A ground-state mean from energy bounds: the transverse-field Ising model on an infinite decorated chain of four sites per cell

Each site has a spin ½ with Pauli matrices X, Y, Z, and a string is a product of these. H is the sum of h over all shifts of the site numbers by multiples of 4. Its ground-state energy is e₀ for each copy of h. Enclose ⟨O⟩ in any ground state that those shifts leave unchanged, for
  (a) h = −2Z₁Z₂ − 3Z₁Z₃ − 2Z₂Z₇ − 3Z₃Z₄ − 3Z₃Z₇ − Z₃Z₈ − X₁ − X₂ − X₃ − 5X₄
    O = X₁
  (b) h = −4Z₁Z₂ − 2Z₁Z₃ − 2Z₂Z₇ − 4Z₃Z₄ − 4Z₃Z₇ − Z₃Z₈ − X₁ − X₂ − X₃ − 4X₄
    O = X₂

Bounds are rounded outwards (lower ones down, upper ones up). Percentages come from the rounded numbers as printed.

(a) For an upper bound, take these blocks side by side (unnormalized, with Z = 1 on ↑), repeated every four sites:
  |↑↓⟩ + |↓↑⟩ + 7|↓↓⟩ on sites 1 and 2, with ⟨X₁⟩ = ⟨X₂⟩ = 14/51, ⟨Z₁⟩ = ⟨Z₂⟩ = −49/51, ⟨Z₁Z₂⟩ = 47/51
  |↓↑⟩ + 2|↓↓⟩ on sites 3 and 4, with ⟨X₃⟩ = 0, ⟨Z₃⟩ = −1, ⟨X₄⟩ = 4/5, ⟨Z₄⟩ = −3/5, ⟨Z₃Z₄⟩ = 3/5
A term's mean is the product of its parts' means in the blocks. This gives ⟨h⟩ = −2·(47/51) − 3·(−49/51)·(−1) − 2·(−49/51)·(−1) − 3·(3/5) − 3·(−1)·(−1) − (−1)·(−3/5) − 14/51 − 14/51 − 5·(4/5) = −4232/255 ≤ −16.5960.

From here on, consider only states that H's shifts leave unchanged, so that a string and its shifts have the same mean. If K = h + λO has ⟨K⟩ ≥ L in every such state, then in a ground state λ⟨O⟩ is at least L minus the trial energy.

For λ = 1, K = −2Z₁Z₂ − 3Z₁Z₃ − 2Z₂Z₇ − 3Z₃Z₄ − 3Z₃Z₇ − Z₃Z₈ − X₂ − X₃ − 5X₄. On any set of mutually anticommuting strings P, Σ⟨P⟩² ≤ 1, because the operator Σ⟨P⟩P has the mean Σ⟨P⟩² and squares to that same number. These inequalities can be added with weights. The weighted sets
  4 × {Z₁Z₂, X₂}
  6 × {Z₁Z₃, X₃}
  9 × {Z₃Z₄, X₄}
  4 × {Z₂Z₇, X₂}
  6 × {Z₃Z₇, X₃}
  3 × {Z₃Z₈, X₈}
add up to 4⟨Z₁Z₂⟩² + 6⟨Z₁Z₃⟩² + 4⟨Z₂Z₇⟩² + 9⟨Z₃Z₄⟩² + 6⟨Z₃Z₇⟩² + 3⟨Z₃Z₈⟩² + 8⟨X₂⟩² + 12⟨X₃⟩² + 12⟨X₄⟩² ≤ 32. By Cauchy–Schwarz, with each squared coupling divided by its coefficient in that sum,
  ⟨K⟩² ≤ 32·(4/4 + 9/6 + 4/4 + 9/9 + 9/6 + 1/3 + 1/8 + 1/12 + 25/12) = 276,
so ⟨O⟩ ≥ (−√276 + 16.596) ≥ −0.018.

For λ = −2, K = −2Z₁Z₂ − 3Z₁Z₃ − 2Z₂Z₇ − 3Z₃Z₄ − 3Z₃Z₇ − Z₃Z₈ − 3X₁ − X₂ − X₃ − 5X₄. The weighted sets
  3 × {Z₁Z₂, X₁}
  4 × {Z₁Z₃, X₁}
  6 × {Z₃Z₄, X₄}
  3 × {Z₂Z₇, X₂}
  4 × {Z₃Z₇, X₃}
  2 × {Z₃Z₈, X₈}
add up to 3⟨Z₁Z₂⟩² + 4⟨Z₁Z₃⟩² + 3⟨Z₂Z₇⟩² + 6⟨Z₃Z₄⟩² + 4⟨Z₃Z₇⟩² + 2⟨Z₃Z₈⟩² + 7⟨X₁⟩² + 3⟨X₂⟩² + 4⟨X₃⟩² + 8⟨X₄⟩² ≤ 22. By Cauchy–Schwarz,
  ⟨K⟩² ≤ 22·(4/3 + 9/4 + 4/3 + 9/6 + 9/4 + 1/2 + 9/7 + 1/3 + 1/4 + 25/8) = 8723/28,
so ⟨O⟩ ≤ (√(8723/28) − 16.596)/2 ≤ 0.528.

Hence −0.018 ≤ ⟨O⟩ ≤ 0.528, which is 27% of [−1, 1]. Numerically (uncertified, on a ring of 12 sites) ⟨O⟩ ≈ 0.201.

(b) For an upper bound, take these blocks side by side, repeated every four sites:
  7|↑↑⟩ + |↑↓⟩ + |↓↑⟩ on sites 1 and 2, with ⟨X₁⟩ = ⟨X₂⟩ = 14/51, ⟨Z₁⟩ = ⟨Z₂⟩ = 49/51, ⟨Z₁Z₂⟩ = 47/51
  3|↑↑⟩ + |↑↓⟩ on sites 3 and 4, with ⟨X₃⟩ = 0, ⟨Z₃⟩ = 1, ⟨X₄⟩ = 3/5, ⟨Z₄⟩ = ⟨Z₃Z₄⟩ = 4/5
This gives ⟨h⟩ = −4·(47/51) − 2·(49/51) − 2·(49/51) − 4·(4/5) − 4 − 4/5 − 14/51 − 14/51 − 4·(3/5) = −4712/255 ≤ −18.4784.

For λ = 1, K = −4Z₁Z₂ − 2Z₁Z₃ − 2Z₂Z₇ − 4Z₃Z₄ − 4Z₃Z₇ − Z₃Z₈ − X₁ − X₃ − 4X₄. The weighted sets
  4 × {Z₁Z₂, X₁}
  2 × {Z₁Z₃, X₁}
  5 × {Z₃Z₄, X₄}
  2 × {Z₂Z₇, X₇}
  4 × {Z₃Z₇, X₃}
  1 × {Z₃Z₈, X₈}
add up to 4⟨Z₁Z₂⟩² + 2⟨Z₁Z₃⟩² + 2⟨Z₂Z₇⟩² + 5⟨Z₃Z₄⟩² + 4⟨Z₃Z₇⟩² + ⟨Z₃Z₈⟩² + 6⟨X₁⟩² + 6⟨X₃⟩² + 6⟨X₄⟩² ≤ 18. By Cauchy–Schwarz,
  ⟨K⟩² ≤ 18·(16/4 + 4/2 + 4/2 + 16/5 + 16/4 + 1 + 1/6 + 1/6 + 16/6) = 1728/5,
so ⟨O⟩ ≥ (−√(1728/5) + 18.4784) ≥ −0.112.

For λ = −2, K = −4Z₁Z₂ − 2Z₁Z₃ − 2Z₂Z₇ − 4Z₃Z₄ − 4Z₃Z₇ − Z₃Z₈ − X₁ − 3X₂ − X₃ − 4X₄. The weighted sets
  4 × {Z₁Z₂, X₂}
  2 × {Z₁Z₃, X₁}
  5 × {Z₃Z₄, X₄}
  2 × {Z₂Z₇, X₂}
  4 × {Z₃Z₇, X₃}
  1 × {Z₃Z₈, X₈}
add up to 4⟨Z₁Z₂⟩² + 2⟨Z₁Z₃⟩² + 2⟨Z₂Z₇⟩² + 5⟨Z₃Z₄⟩² + 4⟨Z₃Z₇⟩² + ⟨Z₃Z₈⟩² + 2⟨X₁⟩² + 6⟨X₂⟩² + 4⟨X₃⟩² + 6⟨X₄⟩² ≤ 18. By Cauchy–Schwarz,
  ⟨K⟩² ≤ 18·(16/4 + 4/2 + 4/2 + 16/5 + 16/4 + 1 + 1/2 + 9/6 + 1/4 + 16/6) = 3801/10,
so ⟨O⟩ ≤ (√(3801/10) − 18.4784)/2 ≤ 0.509.

Hence −0.112 ≤ ⟨O⟩ ≤ 0.509, which is 31% of [−1, 1]. Numerically ⟨O⟩ ≈ 0.169.